Model of an ion on its second red and first blue sidebands with a Kerr term: lowest level of a sector

A doublet (σz = ±1, σ₊ = σ₋† = |↑⟩⟨↓|) couples to an untruncated oscillator a. In units of a's quantum,
H = a†a + 0.5σz + 0.5a†²a² + 0.2(a²σ₊ + a†²σ₋) + 0.6(a†σ₊ + aσ₋).
Enclose the lowest energy E among the states that H connects to |0,↓⟩ (no quanta).

Bounds are rounded outwards (lower ones down, upper ones up). Gaps, misses and percentage errors come from the printed numbers.

a²σ₊ annihilates |0,↓⟩, and a†σ₊ and a†²σ₋ alternately generate |0,↓⟩, |1,↑⟩, |3,↓⟩, |4,↑⟩, |6,↓⟩, …. In this chain d(n) = ⟨n|H|n⟩ and β(n) = ⟨n−1|H|n⟩², counting sites from 0.
|3j,↓⟩: d(2j) = 3j − 0.5 + 0.5(3j)(3j−1) = 4.5j² + 1.5j − 0.5, β(2j) = 0.04(3j)(3j−1).
|3j+1,↑⟩: d(2j+1) = (3j+1) + 0.5 + 0.5(3j+1)(3j) = 4.5j² + 4.5j + 1.5, β(2j+1) = 0.36(3j+1).
Thus d = −0.5, 1.5, 5.5, 10.5, 20.5, 28.5, 44.5, 55.5, … and β = 0, 0.36, 0.24, 1.44, 1.2, 2.52, 2.88, 3.6, ….

For any weight q > 0, a link can lower the energy by at most qψ(n)² + (β/q)ψ(n−1)², by a completed square. So H ≥ diag R, with R(n) = d(n) − q(n) − β(n+1)/q(n+1) and q(0) = 0. The weights q(2j) = 2(3j) and q(2j+1) = 2(3j+1) give
R(2j) = 4.5j² + 1.5j − 0.5 − 2(3j) − 0.18 = 4.5j² − 4.5j − 0.68,
R(2j+1) = 4.5j² + 4.5j + 1.5 − 2(3j+1) − 0.02(3j+2) = 4.5j² − 1.56j − 0.54.
So R = −0.68, −0.54, −0.68, 2.4, 8.32, … and E ≥ R(0) = −0.68.

Now keep sites 0 to 3 exact. For the tail, q(2j) = 2(3j) and q(2j+1) = 2.5(3j+1) give
R(2j) = 4.5j² + 1.5j − 0.5 − 2(3j) − 0.144 = 4.5j² − 4.5j − 0.644,
R(2j+1) = 4.5j² + 4.5j + 1.5 − 2.5(3j+1) − 0.02(3j+2) = 4.5j² − 3.06j − 1.04.
Beyond site 3, R(n) ≥ R(4) = 8.356 ≥ x = −0.6692, so there the pivots of H − x, eliminated inwards by p(n) = d(n) − x − β(n+1)/p(n+1), are at least q(n). From q(4) = 12, rounding down:
p(3): 11.1692 − 1.2/12 → 11.0692
p(2): 6.1692 − 1.44/11.0692 → 6.0391
p(1): 2.1692 − 0.24/6.0391 → 2.1294
p(0): 0.1692 − 0.36/2.1294 → 0.0001
All are positive, so E ≥ −0.6692. The state ψ = (50, −14, 1) has Σψ² = 2697 and Σdψ² = −1250 + 294 + 5.5 = −950.5, and the links subtract 2(700√0.36 + 14√0.24) ≥ 853.71, so ⟨H⟩ ≤ (−950.5 − 853.71)/2697 ≤ −0.6689.

The coupling lowers the level by S = d(0) − E ≈ 0.169. Each row is a separate certificate, whose pivots keep more digits than the worked ones.
last site kept | lower (pivots) | upper (chain cut there) | gap/S | time
1 | −0.6691 | −0.6661 | 0.018 | 2 ms
2 | −0.669075 | −0.669006 | 4.1e-4 | 3 ms
3 | −0.66906761 | −0.66906703 | 3.4e-6 | 2 ms
4 | −0.6690673588 | −0.6690673565 | 1.4e-8 | 3 ms

The bound −0.68 misses by 6.5% of S, of which 94.3% is ⟨R⟩ − R(0) and 5.7% the dropped squares. Uncertified, ⟨a†a⟩ ≈ 0.0750 and ⟨σz⟩ ≈ −0.853.

Second-order perturbation theory about site 0 gives −0.5 − 0.36/2 ≈ −0.6800, which is too low by 6.5% of S. Fourth order adds (0.36/2²)(0.36/2 − 0.24/6) ≈ 0.0126, and the sum, −0.6674, is too high by 0.99% of S.

With the couplings scaled by λ, new round weights, and the miss and S taken from each row's upper bound:
λ | bound from the least R | E | its miss/S
0.25 | −0.5112500 | [−0.5112013, −0.5112012] | 0.44%
0.5 | −0.545000 | [−0.544243, −0.544242] | 1.7%
1.5 | −0.9050 | [−0.8572, −0.8571] | 13%
2 | −1.10000 | [−1.09165, −1.09164] | 1.4%
3 | −1.796 | [−1.658, −1.657] | 12%